Bottom of the lowest band, from local energies, in a tetragonal lattice with space group P4₂/mmc

A particle in the infinite continuum has H = −∇² + V, where

V = 0.4 C₁ − 0.5 C₂
C₁ = cos x + cos y
C₂ = cos x cos z − cos y cos z

The coordinates are the phases bᵢ·r of the cell's reciprocal basis, so ∇² = ∂x² + ∂y² + 1.5∂z², with energies in units of ħ²b₁²/2m. Reciprocal vectors G = (h, j, l) have integer entries, and |G|² = h² + j² + 1.5l². Bound the least energy E₀, which is measured from V's mean.

Bounds are rounded outwards (lower ones down, upper ones up). Percentages come from the printed numbers.

Term by term V ≥ −(0.4×2 + 0.5×2) = −1.8, and subdividing the cell proves V ≥ v = −1.01. To improve on E₀ ≥ −1.01, write H = (∇ + ∇S)†·(∇ + ∇S) + ε, with S real and periodic. Here ε = V + ∇²S − |∇S|² is the local energy of exp(−S). The first term is nonnegative and annihilates exp(−S), so min ε ≤ E₀ ≤ max ε (Barta).

Build S from C₁ and C₂. Each symmetrized wave C below has −∇²C = tC, so its coefficient in ∇Cᵢ·∇Cⱼ is that in CᵢCⱼ times (tᵢ + tⱼ − t)/2.

wave | t | size at most
C₁ | 1 | 2
C₂ | 2.5 | 2
C₃ = cos x cos y | 2 | 1
C₄ = cos 2x + cos 2y | 4 | 2
C₅ = cos 2x cos z − cos 2y cos z | 5.5 | 2
C₆ = cos 2z | 6 | 1
C₇ = cos x cos y cos 2z | 8 | 1
C₈ = cos 2x cos 2z + cos 2y cos 2z | 10 | 2

C₁² = 1 + 2 C₃ + (1/2) C₄, so |∇C₁|² = 1 − (1/2) C₄
C₁C₂ = (1/2) C₅, so ∇C₁·∇C₂ = −(1/2) C₅
C₂² = 1/2 − C₃ + (1/4) C₄ + (1/2) C₆ − C₇ + (1/4) C₈, so |∇C₂|² = 5/4 − (3/2) C₃ + (1/8) C₄ − (1/4) C₆ + (3/2) C₇ − (5/8) C₈

For S = s₁C₁ + s₂C₂, ε has mean −s₁² − 1.25 s₂², and its terms include C₁ times 0.4 − s₁ and C₂ times −0.5 − 2.5 s₂.

The coefficients 0.4 and −0.2 would make ∇²S cancel V. Taking just that, S = 0.4 C₁ − 0.2 C₂ gives
ε = −0.21 + 0.06 C₃ + 0.075 C₄ − 0.08 C₅ + 0.01 C₆ − 0.06 C₇ + 0.025 C₈.
The waves add up to at most 0.4900 in size, so E₀ ≥ −0.700.

Tuned for the true minimum, S = 0.29 C₁ − 0.16 C₂ gives
ε = −0.1161 + 0.11 C₁ − 0.1 C₂ + 0.0384 C₃ + 0.03885 C₄ − 0.0464 C₅ + 0.0064 C₆ − 0.0384 C₇ + 0.016 C₈.
Subdivision proves −0.276 ≤ ε ≤ 0.23 everywhere.

Since min ε is concave in S, it can be maximized numerically, and then proved by subdivision. The listed waves join S in order of their terms' sizes in the last ε above. The shortfall is measured from the upper end of −0.188780 ≤ E₀ ≤ −0.188779, which Ritz's method and a Schur complement give in 780 fully symmetric functions (the ground state is positive, so it has that symmetry).

waves in S | rounded coefficients of C₁, C₂ | E₀ ≥ | relative shortfall | time
C₁ and C₂ | 0.29, −0.16 | −0.276 | 46% | 87 ms
+ C₄, C₅ | 0.31, −0.17 | −0.246 | 30% | 89 ms
+ C₃, C₆, C₇, C₈ | 0.35, −0.19 | −0.203 | 7.5% | 0.4 s
+ 8 more from the previous row's ε | 0.37, −0.19 | −0.1925 | 2.0% | 0.5 s
+ 16 more from the previous row's ε | 0.37, −0.19 | −0.18949 | 0.38% | 1.1 s

Second-order perturbation theory gives −0.4²×1/1 − 0.5²×(1/2)/2.5 ≈ −0.2100, which is provably too low, by about 11% of |E₀|.

Scale V by λ, and compare the first row's bound and relative shortfall with those of the Schur complement on the 4 functions of least t, which lowers λV among the rest to a floor proved afresh for each λ. Barta's bounds use the unrounded coefficients.

λ | E₀ at most | floor of λV | rounded coefficients in S | Barta | Schur
0.25 | −0.0130220 | −0.251 | 0.095, −0.048 | −0.0239 (84%) | −0.0130232 (0.0092%)
1 | −0.188779 | −1.01 | 0.29, −0.16 | −0.276 (46%) | −0.18968 (0.48%)
4 | −1.74 | −4.01 | 0.66, −0.44 | −1.97 (13%) | −1.98 (14%)
16 | −9.97 | −16.1 | 1.0, −1.0 | −10.99 (10%) | −15.39 (54%)

Barta's bound is the higher only at λ = 4 and 16.